Ground-state bootstrap of an anharmonic well in a magnetic field

A spinless particle of unit mass and charge moves in ℝ², with ħ = 1, in a uniform field B = 1 across the plane. H = ½(p − A)² + V, with A = ½B(−y, x) and
  V = 0.5x² − 2y² + 0.5y⁴ − 0.5xy².
Bound the ground energy E₀ on both sides.

Bounds, including those on V and trial energies, are rounded outwards (lower ones down, upper ones up). Widths, growth factors and percentages come from the printed numbers, and keep two significant digits.

Expanded,
  H = 0.5p_x² + 0.5p_y² − 0.5xp_y + 0.5yp_x + 0.5y⁴ − 0.5xy² + 0.625x² − 1.875y².
Means are averaged over the symmetry y → −y with complex conjugation. The equations of motion are
  i[H, x] = p_x + 0.5y
  i[H, y] = p_y − 0.5x
  i[H, p_x] = 0.5p_y + 0.5y² − 1.25x
  i[H, p_y] = −0.5p_x − 2y³ + xy + 3.75y
and stationarity gives
  O = y: ⟨p_y⟩ − 0.5⟨x⟩ = 0
  O = p_x: 0.5⟨p_y⟩ + 0.5⟨y²⟩ − 1.25⟨x⟩ = 0
  O = xy: ⟨xp_y⟩ + ⟨yp_x⟩ − 0.5⟨x²⟩ + 0.5⟨y²⟩ = 0
  O = xp_x: ⟨p_x²⟩ + 0.5⟨xp_y⟩ + 0.5⟨yp_x⟩ + 0.5⟨xy²⟩ − 1.25⟨x²⟩ = 0
  O = yp_y: ⟨p_y²⟩ − 0.5⟨xp_y⟩ − 0.5⟨yp_x⟩ − 2⟨y⁴⟩ + ⟨xy²⟩ + 3.75⟨y²⟩ = 0
No operator lowers the ground energy, so ⟨O†[H, O]⟩ ≥ 0:
  O = x − iy: −⟨xp_y⟩ + ⟨yp_x⟩ + 0.5⟨x²⟩ + 0.5⟨y²⟩ + 1 ≥ 0
  O = p_x + ip_y: −0.5⟨p_x²⟩ − 0.5⟨p_y²⟩ − 2⟨y³p_x⟩ + ⟨xyp_x⟩ − 0.5⟨y²p_y⟩ + 1.25⟨xp_y⟩ + 3.75⟨yp_x⟩ + 3⟨y²⟩ − 0.5⟨x⟩ − 1.25 ≥ 0
  O = p_x − ip_y: 0.5⟨p_x²⟩ + 0.5⟨p_y²⟩ + 2⟨y³p_x⟩ − ⟨xyp_x⟩ + 0.5⟨y²p_y⟩ − 1.25⟨xp_y⟩ − 3.75⟨yp_x⟩ + 3⟨y²⟩ − 0.5⟨x⟩ − 1.25 ≥ 0
  O = p_x − ix: −⟨p_x²⟩ + 0.5⟨xp_y⟩ − 0.5⟨yp_x⟩ + 0.5⟨xy²⟩ − 1.25⟨x²⟩ + 1.125 ≥ 0
  O = p_y − iy: −⟨p_y²⟩ + 0.5⟨xp_y⟩ − 0.5⟨yp_x⟩ − 2⟨y⁴⟩ + ⟨xy²⟩ + 6.75⟨y²⟩ − 0.5⟨x⟩ − 1.375 ≥ 0
Products of x and p are Weyl-ordered.

The lowest Landau level and V ≥ −2.667, which a sum of squares proves, give E₀ ≥ −2.167. With mixed moments, H equals −2 + v†Gv, where the positive pivots of G's Gaussian elimination show that it is a sum of squares:
  v = (p_y, ip_x, y², x, iy, 1), G = [0.5, −0.326, 0, −0.25, −0.216, 0; −0.326, 0.5, −0.185, 0.534, 0.25, 0; 0, −0.185, 0.5, −0.25, −0.0702, −1.01; −0.25, 0.534, −0.25, 0.625, 0.249, 0; −0.216, 0.25, −0.0702, 0.249, 0.145, 0; 0, 0, −1.01, 0, 0, 2.75], pivots ≈ 0.50, 0.29, 0.38, 0.021, 0.010, 0.030
So E₀ ≥ −2.

By themselves, squares O†O with O above weight 2 add nothing, since their leading terms can't cancel. They count in the rows that impose both ⟨O†O⟩ ≥ 0 and ⟨O†[H, O]⟩ ≥ 0. The weights are 1 for y and 2 for x and each momentum. The table has the least and greatest ⟨H⟩ that the constraints allow, for all O up to a weight, from exactly checked semidefinite duals. The width between them is relative to E₀ − min V ≈ 2.00.

constraints | free moments | lower | upper | width | seconds
squares only | 11 | −1.94 | none | — | 0.01
both, weight 2 | 5 | −1.94 | 0.10 | 1.0 | 0.03
both, weight 3 | 11 | −0.82 | 0.03 | 0.43 | 0.06
both, weight 4 | 19 | −0.6708 | −0.643 | 0.014 | 0.1
both, weight 5 | 34 | −0.66705 | −0.653 | 0.0070 | 0.3
both, weight 6 | 46 | −0.6663255 | −0.66598 | 1.7×10⁻⁴ | 1
both, weight 7 | 74 | −0.66631979 | −0.66631909 | 3.5×10⁻⁷ | 6

A trial state with 46 oscillator states a mode gives E₀ ≤ −0.66631965. With constraints left out at weight 4, each bound's distance from the opposite end of the best interval, [−0.66631979, −0.66631965], grows by the factor in brackets:

restriction | lower | upper
momenta appear in no product | −1.05 (×86) | 0.08 (×32)
no product of two momenta | −0.701 (×7.7) | −0.43 (×10)
no O above weight 2 mixes variables | −0.77 (×23) | −0.37 (×13)
⟨O†[H, O]⟩ ≥ 0 only to weight 3, stationarity kept | −0.81 (×32) | 0.02 (×29)
⟨O†O⟩ only to weight 3 | −0.703 (×8.2) | −0.52 (×6.3)

With ⟨H⟩ at most the trial state's energy, the constraints bound other means, beside uncertified values.

mean of | certified at weight 4 | an optimum with squares only
L = xp_y − yp_x | [1.45, 1.60] | 1.77
x² + y² | [3.67, 3.85] | 4.85
x | [1.034, 1.074] | 1.34
x² − y² | [−0.461, −0.449] | −0.51
(x² + y²)² | [19.3, 20.7] | not fixed

The trial states (x + iy)ᵐ exp(−(x² + y²)/4v) have energies
  m = 0: 0.25/v − 1.25v + 1.5v² ≤ 0.205 at v = 0.63
  m = 1: 0.5/v − 0.5 − 2.5v + 4.5v² ≤ 0.375 at v = 0.5
At B = 0, weight 4 and a trial state put the ground energy in [−0.7706, −0.7663], so the diamagnetic shift is in [0.09998, 0.10429]. Keeping the zero-field state adds B²⟨x² + y²⟩/8 ≈ 0.458, which is 340% above the shift's upper bound. In other fields, at weight 4:

B | E₀ | ⟨xp_y − yp_x⟩
0.5 | [−0.742, −0.707] | [0.67, 0.83]
1.5 | [−0.577, −0.534] | [2.26, 2.60]
2 | [−0.461, −0.395] | [3.09, 3.54]